Free energy of a mixed-spin Heisenberg cluster of six sites

Quantum spins a, c, d, e, f of size 1/2 and b of size 3/2 have H = ΣJ S·S′ = a·b + b·c + b·f − 2 (a·e + c·d + d·e). With ħ and Boltzmann's constant 1, bound F = −T ln Z at T = 1.

Bounds are rounded outwards (lower ones down, upper ones up), and the gaps between them come from the printed numbers.

There are 2⁵ × 4 = 128 states. With X = S(S + 1) = 3/4 and 15/4, the means mₙ of Hⁿ over them are m₁ = 0, m₂ = ΣJ²XX′/3 = (3×(3/4)×(15/4) + 3×4×(3/4)²)/3 = 81/16 and, with no triangles, m₃ = −ΣJ³XX′/6 = −(3×(3/4)×(15/4) − 3×8×(3/4)²)/6 = 27/32. Exact integer traces give the next ones as 16137/256, 2925/256, 4224105/4096, −319683/8192.

Adding angular momenta, b·(a + c + f) ≥ −15/4, −2 e·(a + d) ≥ −1 and −2 c·d ≥ −1/2, so H ≥ −21/4. Likewise b·(a + c + f) ≤ 9/4, −2 e·(a + d) ≤ 2 and −2 c·d ≤ 3/2, so H ≤ 23/4.

Z/128 is the mean over the spectrum of φ(x) = exp(−x), whose derivatives alternate in sign. A Gauss, Radau or Lobatto rule replaces the spectrum by a few weighted nodes with the same first K moments. It fixes none, one or both of those two ends as nodes, and the others are the roots of an orthogonal polynomial. By Hermite's remainder it overestimates Z if it has a node at −21/4, and otherwise underestimates it.
K = 2: Radau gives (9/58) φ(−21/4) + (49/58) φ(27/28) ≈ 29.57 + 0.32, so F ≥ −8.250.
   Radau gives (529/610) φ(−81/92) + (81/610) φ(23/4) ≈ 2.092 + 0.0004, so F ≤ −5.590.
K = 3: Lobatto gives (177/1900) φ(−21/4) + 0.8315 φ(9/134) + (459/6092) φ(23/4) ≈ 17.75 + 0.78 + 0.0002, so F ≥ −7.772.
   Gauss, from the roots of 48x² − 8x − 243, gives 0.5185 φ((1 − √730)/12) + 0.4815 φ((1 + √730)/12) ≈ 4.533 + 0.047, so F ≤ −6.373.
K = 4: Radau, from the roots of 8976x² − 16336x − 31131, gives 0.04738 φ(−21/4) + 0.6254 φ(−1.163) + 0.3272 φ(2.983) ≈ 9.03 + 2.00 + 0.02, so F ≥ −7.255.
   Radau, from the roots of 31152x² + 43568x − 114777, gives 0.3686 φ(−2.742) + 0.5946 φ(1.344) + 0.03683 φ(23/4) ≈ 5.720 + 0.155 + 0.0001, so F ≤ −6.622.
K = 5: Lobatto, from the roots of 1373648x² − 602280x − 4891611, gives 0.03459 φ(−21/4) + 0.51156 φ(−1.6805) + 0.4319 φ(2.119) + 0.02192 φ(23/4) ≈ 6.592 + 2.746 + 0.052 + 7×10⁻⁵, so F ≥ −7.092.
   Gauss, from the roots of 38160x³ + 3432x² − 475717x − 49572, gives 0.194412 φ(−3.52343) + 0.59445 φ(−0.1042) + 0.21114 φ(3.538) ≈ 6.591 + 0.660 + 0.006, so F ≤ −6.833.
K = 6: Radau, from the roots of x³ − 1.8815x² − 8.8784x + 5.5384, gives 0.02176 φ(−21/4) + 0.3115 φ(−2.518) + 0.5081 φ(0.5751) + 0.1586 φ(3.824) ≈ 4.147 + 3.864 + 0.286 + 0.003, so F ≥ −6.969.
   Radau, from the roots of x³ + 1.57254x² − 10.3929x − 6.76160, gives 0.143341 φ(−3.82669) + 0.5576 φ(−0.6157) + 0.2874 φ(2.870) + 0.01164 φ(23/4) ≈ 6.5808 + 1.0321 + 0.0163 + 4×10⁻⁵, so F ≤ −6.884.

Twenty traces took <0.01 s. Gaps are relative to −T ln 128 − F, which is 2.08 at the last row's midpoint, and K = 11 is skipped.
K | F ≥ | F ≤ | gap
6 | −6.969 | −6.884 | 4.1%
7 | −6.947 | −6.920 | 1.3%
8 | −6.9325 | −6.9260 | 0.31%
9 | −6.9307 | −6.9290 | 0.082%
10 | −6.92961 | −6.92933 | 0.013%
12 | −6.9294852 | −6.9294755 | 0.00047%
13 | −6.9294813 | −6.9294794 | 9.1×10⁻⁵%
For the lower bound at K = 6, the floor −4.88 from a certified diagonalization gives −6.952.

The susceptibility has χT = tr M²e^(−H/T)/Z, with M = ΣSᶻ. The same rules bound that trace, on the spectrum weighted by M², and it is divided by the opposite bound on Z. The mean of M² over all states is ΣX/3 = 5/2, that of M²H is (2/9)ΣJXX′ = 9/8, and higher powers of H give 357/32, 1959/128, 68269/512, 506349/2048. With K = 12:
T | F ≥ | F ≤ | χT ≥ | χT ≤
4 | −20.025 | −20.024 | 2.184 | 2.185
2 | −10.881 | −10.880 | 1.853 | 1.854
1 | −6.930 | −6.929 | 1.354 | 1.355
1/2 | −5.563 | −5.560 | 0.92 | 0.94
1/4 | −5.20 | −5.14 | 0.52 | 0.95